Bounds on ground-state correlations in the spinless t–V model on a chain with triangles and five sites per cell at n = 1/2

Spinless fermions move on an infinite one-dimensional lattice with sites A, B, C, D and E in each cell. Each cell's bonds, with the far end's cell offset in brackets, are of four types:
  α: A–B, A–E
  β: B–C, D–E
  γ: B–E
  δ: E–B(1)
Coordination numbers are 2 for A, 4 for B and E, and 1 for C and D.

  H = Σ_bonds [−t T_ij + V q_i q_j],

with T_ij = c†_i c_j + h.c. and q_i = n_i − ½. Here t = 1 and V = 3. There are n = 1/2 fermions per site, or 5/2 per cell, and e is the ground-state energy per site. What can be proved about ⟨q(B0) q(C0)⟩ and ⟨q(C0)⟩ and about other local means, in any ground state averaged over the translations and point symmetries of H? Sites are named by position, so B1 is site B of cell 1.

Bounds and proved ranges are rounded outwards (lower ends down, upper ends up). Percentages and ratios come from the printed numbers.

The state's expectation values (moments) have the given density, and obey four more kinds of constraint. Minimizing and maximizing a mean over all symmetric moments that do so is a semidefinite program, whose dual certifies the range.

Positivity: ⟨O†O⟩ ≥ 0 for every O on one bond, and for all linear combinations of the following. Operators are taken from windows: those of radius 0 to 3, counted in bonds, around the sites E0 B1 hold 2, 8, 12 and 18 sites. The largest supplies c_i. That of radius 2 supplies n_i; c†_i c_j; c_i c_j; q_i c_j. Here a pair i, j is a bond. Adjoints are included. Positivity is also imposed for all O on the sites A0 B0 C0 D0 E0 B1. These involve 758 moments and give e ≥ −0.97016.

Energy: a ground state lies below every trial state. Uncorrelated sites, filled at random, have energy 0. A Hartree–Fock state in a doubled cell (densities that differ by up to 0.72 on equivalent sites) gives e ≤ −0.93830. A matrix-product state of bond dimension 16 gives e ≤ −0.96109. So the moments' energy is held below −0.96109.

Stationarity: ⟨[H, O]⟩ = 0 for every number-conserving O. A search among O of low degree gave 38 independent equations with no new moments, raising the bound to −0.96988. Of five simple examples, the three most violated without stationarity follow.
O = q_k c†_i c_j − h.c., with i = B1, j = E0, k = C1, gives after merging equivalent terms
  2⟨q(D0) q(E0)⟩ − 2⟨q(D0) q(B1)⟩ + 0.75⟨T(E0,B1)⟩ − ⟨q(E0) T(D0,B1)⟩ + ⟨q(D0) T(E0,C1)⟩ + ⟨q(C1) T(A0,B1)⟩ + ⟨q(C1) T(B0,B1)⟩ − ⟨q(C1) T(E0,A1)⟩ − ⟨q(C1) T(E0,E1)⟩ − 3⟨q(A0) q(C1) T(E0,B1)⟩ − 3⟨q(B0) q(C1) T(E0,B1)⟩ − 3⟨q(D0) q(C1) T(E0,B1)⟩ + 3⟨q(A1) q(C1) T(E0,B1)⟩ + 3⟨q(C1) q(E1) T(E0,B1)⟩ = 0.
From the best trial state's unrounded means these terms are about −0.39318, −0.17504, 0.17582, 0.06545, 0.05644, 0.02564, 0.00195, 0.00637, −0.00299, 0.09426, −0.03618, 0.14310, 0.06885 and −0.03051, with sum −0.00002. Without stationarity, the moments found at the lowest and highest ⟨q(B0) q(C0)⟩ make it −0.19 and 0.28.
O = q_k c†_i c_j − h.c., with i = B1, j = A1, k = C1, gives after merging equivalent terms
  0.75⟨T(A1,B1)⟩ − 2⟨q(A1) q(C1)⟩ + 2⟨q(B1) q(C1)⟩ − ⟨q(B1) T(A1,C1)⟩ − ⟨q(C1) T(A1,E1)⟩ + ⟨q(C1) T(B1,E1)⟩ − ⟨q(C1) T(E0,A1)⟩ + 3⟨q(E0) q(C1) T(A1,B1)⟩ = 0.
From the best trial state's unrounded means these terms are about 0.314, −0.160, −0.393, 0.114, −0.027, 0.044, 0.006 and 0.102, which cancel to three decimals. Without stationarity, the moments found at the lowest and highest ⟨q(B0) q(C0)⟩ make it −0.18 and 0.20.
O = q_k c†_i c_j − h.c., with i = E1, j = B1, k = D1, gives after merging equivalent terms
  2⟨q(B1) q(C1)⟩ − 2⟨q(B1) q(D1)⟩ + 0.75⟨T(B1,E1)⟩ − ⟨q(D1) T(A1,B1)⟩ + ⟨q(D1) T(A1,E1)⟩ + ⟨q(C1) T(B1,D1)⟩ − ⟨q(B1) T(C1,E1)⟩ − ⟨q(D1) T(B1,B2)⟩ + ⟨q(D1) T(E0,E1)⟩ − 3⟨q(C1) q(D1) T(B1,E1)⟩ + 3⟨q(D1) q(B2) T(B1,E1)⟩ − 3⟨q(E0) q(D1) T(B1,E1)⟩ = 0.
From the best trial state's unrounded means these terms are about −0.39, 0.04, 0.13, −0.03, 0.04, 0.05, 0.06, −0.003, 0.01, 0.06, 0.02 and 0.01, which cancel to two decimals. Without stationarity, the moments found at the lowest and highest ⟨q(B0) q(C0)⟩ make it −0.09 and 0.14.

Stability: the state is a ground state of H − μN for some chemical potential μ, so ⟨O†[H − μN, O]⟩ ≥ 0. This is imposed for linear combinations of one-site operators from the window of radius 2. Since μ is unknown, they have to conserve N. For Hermitian O it is the sum rule ⟨[O, [H, O]]⟩ ≥ 0:
  O = q(B1) gives ⟨T(A1,B1)⟩ + ⟨T(B1,C1)⟩ + ⟨T(B1,E1)⟩ + ⟨T(E0,B1)⟩ ≥ 0.

The table has the proved ranges as constraints are added, and then as some are weakened again.
constraints | ⟨q(B0) q(C0)⟩ | ⟨q(C0)⟩ | seconds
single bonds and energy | −0.2500 to 0.2500 | −0.352 to 0.352 | <0.1
positivity and energy | −0.2188 to −0.1662 | −0.044 to 0.092 | 3
+ stationarity | −0.2060 to −0.1840 | −0.020 to 0.068 | 3
+ stability | −0.2060 to −0.1840 | −0.020 to 0.068 | 3
all four, with the mean-field ceiling −0.93830 | −0.2125 to −0.1632 | −0.055 to 0.102 | 3
no energy ceiling | −0.2435 to 0.2500 | −0.431 to 0.422 | 3
no energy ceiling and no stability | −0.2443 to 0.2500 | −0.446 to 0.442 | 2
For ⟨q(B0) q(C0)⟩, stationarity narrows the range by 58%. With no ceiling it is 22 times as wide. For ⟨q(C0)⟩, stationarity narrows the range by 35%. With no ceiling it is 9.7 times as wide.

With all constraints, the proved ranges are these, beside uncertified values.
mean | bonds apart | proved range | best trial state | mean field
⟨q(C0)⟩ | 0 | −0.020 to 0.068 | 0.025 | 0.023
⟨q(B0)⟩ | 0 | −0.031 to 0.014 | −0.007 | −0.003
⟨q(A0)⟩ | 0 | −0.100 to 0.036 | −0.036 | −0.040
⟨T(E0,B1)⟩ | 1 | 0.181 to 0.308 | 0.234 | 0.238
⟨T(A0,B0)⟩ | 1 | 0.378 to 0.447 | 0.419 | 0.431
⟨T(B0,C0)⟩ | 1 | 0.646 to 0.743 | 0.716 | 0.707
⟨T(B0,E0)⟩ | 1 | 0.132 to 0.218 | 0.171 | 0.155
⟨T(B0,B1)⟩ | 2 | −0.095 to 0.059 | −0.015 | −0.016
⟨T(D0,B1)⟩ | 2 | −0.082 to 0.110 | 0.010 | 0.008
⟨T(A0,C0)⟩ | 2 | −0.112 to −0.006 | −0.057 | −0.051
⟨q(B0) q(C0)⟩ | 1 | −0.2060 to −0.1840 | −0.1966 | −0.1974
⟨q(E0) q(B1)⟩ | 1 | −0.119 to −0.075 | −0.093 | −0.067
⟨q(A0) q(B0)⟩ | 1 | −0.131 to −0.085 | −0.113 | −0.129
⟨q(B0) q(E0)⟩ | 1 | −0.050 to 0.032 | 0.002 | 0.046
⟨q(D0) q(B1)⟩ | 2 | 0.060 to 0.120 | 0.088 | 0.071
⟨q(A0) q(C0)⟩ | 2 | 0.044 to 0.112 | 0.080 | 0.101

The ranges prove, for instance, ⟨T(A0,B0)⟩ > ⟨T(E0,B1)⟩, ⟨T(A0,B0)⟩ > ⟨T(B0,E0)⟩, ⟨T(B0,C0)⟩ > ⟨T(E0,B1)⟩ and ⟨T(B0,C0)⟩ > ⟨T(A0,B0)⟩. They exclude the mean-field value of ⟨q(E0) q(B1)⟩ and ⟨q(B0) q(E0)⟩. The energy itself is known to 0.91% of the 0.96109 gained over the uncorrelated sites: −0.96988 ≤ e ≤ −0.96109.